The scattering length of the potential r²e^(−r) + 4e^(−4r) in the s wave, bounded by its Born series

In the continuum in three dimensions, H = −∇² + g v(r) (ħ = 1, mass ½), with v(r) = r²e^(−r) + 4e^(−4r). At zero energy and ℓ = 0 the radial function R approaches 1 − a/r. How tightly do N Born terms confine a at g = 0.6 and g = −0.12, and what changes with v multiplied by e^(−r)?

Bounds are rounded outwards (lower ones down, upper ones up), as is the limit on the eigenvalues x, but coefficients in formulas go to the nearest. Percentages, except shares of μ, come from the printed numbers.

Expand r R = Σ(−g)ⁿfₙ from the free solution f₀ = r. Later orders are bounded and solve −fₙ₊₁″ = v fₙ with fₙ₊₁(0) = 0. Then a = m₀g − m₁g² + m₂g³ − …, with mₙ = fₙ₊₁(∞).

v f₀ = r³e^(−r) + 4r e^(−4r)
f₁ = 193/8 − (24 + 18r + 6r² + r³)e^(−r) − (1/8 + r/4)e^(−4r)
m₀ = 193/8 = 24.125
v f₁ = 193r²e^(−r)/8 − (24r² + 18r³ + 6r⁴ + r⁵)e^(−2r) + 193e^(−4r)/2 − (96 + 72r + 193r²/8 + 17r³/4)e^(−5r) − (1/2 + r)e^(−8r)
f₂ = 84910633/800000 − (579/4 + 193r/2 + 193r²/8)e^(−r) + (315/8 + 477r/8 + 81r²/2 + 57r³/4 + 11r⁴/4 + r⁵/4)e^(−2r) − 193e^(−4r)/32 + (65703/12500 + 2359r/625 + 1169r²/1000 + 17r³/100)e^(−5r) + (3/256 + r/64)e^(−8r)
m₁ = 84910633/800000 ≈ 106.1383
m₂ ≈ 491.4501, m₃ ≈ 2288.216, m₄ ≈ 10661.77, m₅ ≈ 49682.72, m₆ ≈ 231519.4

These are moments of a positive measure μ on the eigenvalues x of the Birman–Schwinger kernel K = √v (−∇²)⁻¹ √v, and a = ∫ g dμ/(1 + gx). Here Tr K = 25/4 = 6.25, which exceeds each x, so 0 < x < 1/0.16. For g > −0.16, Jensen's inequality for dμ shows that (193g/8)/(1 + 4.39951g) is below a for repulsion and above it for attraction. For x dμ it gives a ≤ 193g/8 − 106.138g²/(1 + 4.63028g). For (1 − 0.16x)dμ, whose mean is (m₁ − 0.16m₂)/(m₀ − 0.16m₁) ≈ 3.85087, it gives a ≥ 18.6080g/(1 + 3.85087g) + 5.51703g/(1 + 25g/4). With m₀m₂ − m₁² ≈ 590.90, m₀m₃ − m₁m₂ ≈ 3041.5 and m₁m₃ − m₂² ≈ 1344.1, the two-point Gauss rule sharpens the first formula to (193g/8 + 18.0404g²)/(1 + 5.14730g + 2.27465g²). Decimals are shown rounded, while these formulas, the Born sums and the bounds use unrounded ones. The tables use such rules for N moments, fixing nodes at the ends of the range as needed (Radau, Lobatto), and gaps are relative to a as found by direct integration.

At g = 0.6 the series diverges, its radius being below m₀/m₁ ≈ 0.2273:
N | Born sum | lower | upper | gap
1 | 14.47 | 3.04 | 14.5 | 268%
2 | −23.73 | 3.97 | 6.44 | 58%
3 | 82.42 | 4.06 | 4.362 | 7.1%
4 | −214.1 | 4.2731 | 4.338 | 1.5%
5 | 614.9 | 4.2742 | 4.27779 | 0.084%
6 | −1703 | 4.277342 | 4.27769 | 0.0081%
7 | 4778 | 4.277346 | 4.27735947 | 0.00031%
Direct integration (uncertified) gives 4.27735860, so the upper bound has 93% of the slack at N = 4.

At g = −0.12 the sector has no bound state, since 0.12 < 0.16:
N | Born sum | lower | upper | gap
1 | −2.895 | −11.58 | −2.89 | 137%
2 | −4.423 | −9.01 | −6.13 | 45%
3 | −5.273 | −6.80 | −6.334 | 7.3%
4 | −5.747 | −6.387 | −6.34872 | 0.60%
5 | −6.012 | −6.34960 | −6.3489434 | 0.010%
Direct integration (uncertified) gives −6.3489487, so the four-term sum misses by 9.5% and the Gauss rule by 0.0036%.

With v multiplied by e^(−r):
v f₀ = r³e^(−2r) + 4r e^(−5r)
f₁ = 407/500 − (3/4 + 9r/8 + 3r²/4 + r³/4)e^(−2r) − (8/125 + 4r/25)e^(−5r)
m₀ = 407/500 = 0.814
m₁ ≈ 0.2579689, m₂ ≈ 0.08779506, m₃ ≈ 0.03022624
Now Tr K = 107/200 = 0.535 and Tr K² ≈ 0.12742, so 0 < x < 1/2.8. For g > −2.8, 0.145725g/(1 + 0.132436g) + 0.668275g/(1 + 5g/14) ≤ a ≤ 407g/500 − 0.257969g²/(1 + 0.340332g). At g = 0.6 that is 0.411205 ≤ a ≤ 0.411280, around the integrated 0.41124954, a gap of 0.018% instead of 7.1%. The Gauss rule (407g/500 + 0.0657887g²)/(1 + 0.397737g + 0.0181924g²) gives a ≥ 0.41124923. Numerically, the largest x is 1/2.896 instead of 1/0.2146, and its share of μ 90% instead of 94%.